Ising chain, with J₁, J₂, J₄, K, L and h

An infinite chain has spins σ = ±1. The energy is the sum over i of w = J₁σᵢ₋₁σᵢ + J₂σᵢ₋₂σᵢ + J₄σᵢ₋₄σᵢ + Kσᵢ₋₂σᵢ₋₁σᵢ + Lσᵢ₋₃σᵢ₋₂σᵢ₋₁σᵢ − hσᵢ. Bound the least energy per site, E₀, over all sequences, for (J₁, J₂, J₄, K, L, h) = (2, 6, 5, −1, −3, 9), (4, −9, 6, 6, 3, 21) and (7, 6, 4, −7, −5, 6).

A sequence is a walk v → v′ on 16 states, the last four symbols, and w(x) is the cost of appending x. For any function u, u(v′) − u(v) telescopes, so E₀ ≥ min [w + u(v′) − u(v)] over all steps. Any cycle's mean cost is an upper bound, and the best u reaches the minimum mean cycle.

For (2, 6, 5, −1, −3, 9), no step is cheaper than appending + to −+−−, so E₀ ≥ −2 − 6 − 5 − 1 − 3 − 9 = −26.

v | w(+) | w(−)
++++ | 0 | 0
+++− | 4 | −4
++−+ | −4 | 4
++−− | −16 | 16
+−++ | 6 | −6
+−+− | −2 | 2
+−−+ | −10 | 10
+−−− | −10 | 10
−+++ | −10 | 10
−++− | −6 | 6
−+−+ | −14 | 14
−+−− | −26 | 26
−−++ | −4 | 4
−−+− | −12 | 12
−−−+ | −20 | 20
−−−− | −20 | 20

Write the state as abde. A linear program finds the best polynomial u of each degree.
Karp's algorithm finds the cycle (++++−−), which gives E₀ ≤ −22/3. Gaps are relative to the full range of the energy per site, from the minimum to the maximum mean cycle, 82/3.
Degree 1, 4 coefficients: u = 2d + 5e gives E₀ ≥ −16, a gap of 32%.
Degree 2, 10 coefficients: u = (26a + 28b + 40d + 52e + ab − 24ad + ae + 10bd − 45be)/10 gives E₀ ≥ −46/5, a gap of 6.8%.
Degree 3, 14 coefficients: u = 3a + 2b + 4d + 6e − 3ad − ae + bd − 3be + 2abe gives E₀ ≥ −8, a gap of 2.4%.
Degree 4, 15 coefficients: u = (10a + 10b + 24d + 30e − 11ad − 11be − 6de + 9abde)/6 gives E₀ ≥ −22/3. Then no excess Δ = w + u(v′) − u(v) + 22/3 is negative:

v | u | Δ(+) | Δ(−)
++++ | 55/6 | 22/3 | 0
+++− | 11/6 | 40/3 | 0
++−+ | 23/6 | 6 | 16/3
++−− | −3/2 | 0 | 40/3
+−++ | 13/2 | 40/3 | 0
+−+− | −13/6 | 22/3 | 0
+−−+ | 43/6 | 0 | 16/3
+−−− | −23/2 | 6 | 40/3
−+++ | 13/2 | 0 | 38/3
−++− | 31/6 | 0 | 20/3
−+−+ | −1/6 | 0 | 58/3
−+−− | −23/2 | 0 | 100/3
−−++ | 59/6 | 0 | 20/3
−−+− | −29/6 | 0 | 38/3
−−−+ | −17/6 | 0 | 76/3
−−−− | −31/2 | 0 | 82/3

Δ vanishes along ++−− → +−−+ → −−++ → −+++ → ++++ → +++− → ++−−, which repeats (++++−−), so E₀ = (J₁ − J₂ − J₄ + K + L − h)/3 = −22/3. No other cycle ties. A cheapest fault, …(++++−−) +++++−− (++++−−)…, pays 22/3 on ++++ → ++++. Now vary J₂ alone. As E₀ is concave, certificates at the crossings and limits (not shown) prove the whole table.

a ground state | E₀ | range
(+) | J₂ − 6 | J₂ ≤ 0
(++−+−−+−) | −6 | 0 ≤ J₂ ≤ 2
(++++−−) | (−16 − J₂)/3 | 2 ≤ J₂ ≤ 11
(++−−) | 2 − J₂ | J₂ ≥ 11

For (4, −9, 6, 6, 3, 21), no step is cheaper than appending + to −++−, so E₀ ≥ −4 − 9 − 6 − 6 − 3 − 21 = −49.

v | w(+) | w(−)
++++ | −11 | 11
+++− | −37 | 37
++−+ | −11 | 11
++−− | −1 | 1
+−++ | −17 | 17
+−+− | −31 | 31
+−−+ | −5 | 5
+−−− | −7 | 7
−+++ | −23 | 23
−++− | −49 | 49
−+−+ | −23 | 23
−+−− | −13 | 13
−−++ | −29 | 29
−−+− | −43 | 43
−−−+ | −17 | 17
−−−− | −19 | 19

Karp's algorithm finds the cycle (++++−+−), which gives E₀ ≤ −109/7. Gaps are relative to the full range, 242/7.
Degree 1, 4 coefficients: u = (8a + 7b + 19e)/2 gives E₀ ≥ −22, a gap of 19%.
Degree 2, 10 coefficients: u = (67a + 75b + 63d + 131e − 12ab − 11ad − 8ae − 32bd + 11be)/10 gives E₀ ≥ −79/5, a gap of 0.66%.
Degree 3, 14 coefficients: u = (97a + 97b + 81d + 173e − 16ab − 13ad − 32bd + 29be − 16abe)/14 gives E₀ ≥ −109/7. Then no excess Δ = w + u(v′) − u(v) + 109/7 is negative:

v | u | Δ(+) | Δ(−)
++++ | 200/7 | 32/7 | 0
+++− | 2 | 0 | 332/7
++−+ | 164/7 | 6/7 | 0
++−− | −22/7 | 162/7 | 16/7
+−++ | 138/7 | 0 | 20/7
+−+− | −22/7 | 0 | 216/7
+−−+ | 38/7 | 58/7 | 0
+−−− | −122/7 | 78/7 | 48/7
−+++ | 148/7 | 0 | 136/7
−++− | −10 | 0 | 500/7
−+−+ | 86/7 | 0 | 162/7
−+−− | −132/7 | 188/7 | 30
−−++ | 22/7 | 32/7 | 220/7
−−+− | −106/7 | 0 | 384/7
−−−+ | −104/7 | 116/7 | 226/7
−−−− | −232/7 | 104/7 | 242/7

Δ vanishes along +−+− → −+−+ → +−++ → −+++ → ++++ → +++− → ++−+ → +−+−, which repeats (++++−+−), so E₀ = (3J₂ − J₁ − J₄ − K − L − 3h)/7 = −109/7. No other cycle ties. A cheapest fault, …(++++−+−) ++++−++++−+− (++++−+−)…, pays 6/7 on ++−+ → +−++. Now vary J₄ alone.

a ground state | E₀ | range
(+) | J₄ − 17 | J₄ ≤ 1/2
(++++−) | (J₄ − 83)/5 | 1/2 ≤ J₄ ≤ 11/2
(++++−+−) | (−103 − J₄)/7 | 11/2 ≤ J₄ ≤ 29/4
(++−+−) | (−57 − 3J₄)/5 | 29/4 ≤ J₄ ≤ 47/2
(++−+−−+−) | −2 − J₄ | J₄ ≥ 47/2

For (7, 6, 4, −7, −5, 6), no step is cheaper than appending + to −+−−, so E₀ ≥ −7 − 6 − 4 − 7 − 5 − 6 = −35.

v | w(+) | w(−)
++++ | −1 | 1
+++− | 9 | −9
++−+ | 11 | −11
++−− | −27 | 27
+−++ | 9 | −9
+−+− | −1 | 1
+−−+ | 1 | −1
+−−− | −17 | 17
−+++ | −9 | 9
−++− | 1 | −1
−+−+ | 3 | −3
−+−− | −35 | 35
−−++ | 1 | −1
−−+− | −9 | 9
−−−+ | −7 | 7
−−−− | −25 | 25

Karp's algorithm finds the cycle (+−+−−), which gives E₀ ≤ −47/5. Gaps are relative to the full range, 172/5.
Degree 1, 4 coefficients: u = (2a + 11e)/2 gives E₀ ≥ −22, a gap of 37%.
Degree 2, 10 coefficients: u = (8a − 26b − 4d + 18e − 6ab − 13ad − 7be − 28de)/8 gives E₀ ≥ −47/4, a gap of 6.8%.
Degree 3, 14 coefficients: u = (20a + 43d + 110e − 21ab − 56ad − 41ae − 11be − 70de + 59abd + 35ade + 77bde)/20 gives E₀ ≥ −47/5. Then no excess Δ = w + u(v′) − u(v) + 47/5 is negative:

v | u | Δ(+) | Δ(−)
++++ | 29/4 | 42/5 | 2/5
+++− | −11/4 | 98/5 | 0
++−+ | −31/20 | 94/5 | 0
++−− | −63/20 | 4/5 | 178/5
+−++ | −63/20 | 146/5 | 0
+−+− | 1/20 | 74/5 | 0
+−−+ | 61/4 | 0 | 0
+−−− | −79/20 | 18/5 | 16/5
−+++ | 153/20 | 0 | 8
−++− | −71/20 | 62/5 | 44/5
−+−+ | 129/20 | 14/5 | 0
−+−− | −207/20 | 0 | 254/5
−−++ | 97/20 | 66/5 | 0
−−+− | 137/20 | 0 | 6/5
−−−+ | 29/4 | 0 | 16
−−−− | −543/20 | 94/5 | 172/5

Δ vanishes along −+−− → +−−+ → −−+− → −+−+ → +−+− → −+−−, which repeats (+−+−−), so E₀ = (J₂ + 3K + L + h − 3J₁ − 3J₄)/5 = −47/5. No other cycle ties. A cheapest fault, …(+−+−−) +−− (+−+−−)…, pays 6/5 on −−+− → −+−−. Now vary h ≥ 0 alone.

a ground state | E₀ | range
(+−−) | (h − 33)/3 | 0 ≤ h ≤ 3
(+−+−−) | (h − 53)/5 | 3 ≤ h ≤ 21/2
(++++−−) | (−15 − h)/3 | 21/2 ≤ h ≤ 15
(+) | 5 − h | h ≥ 15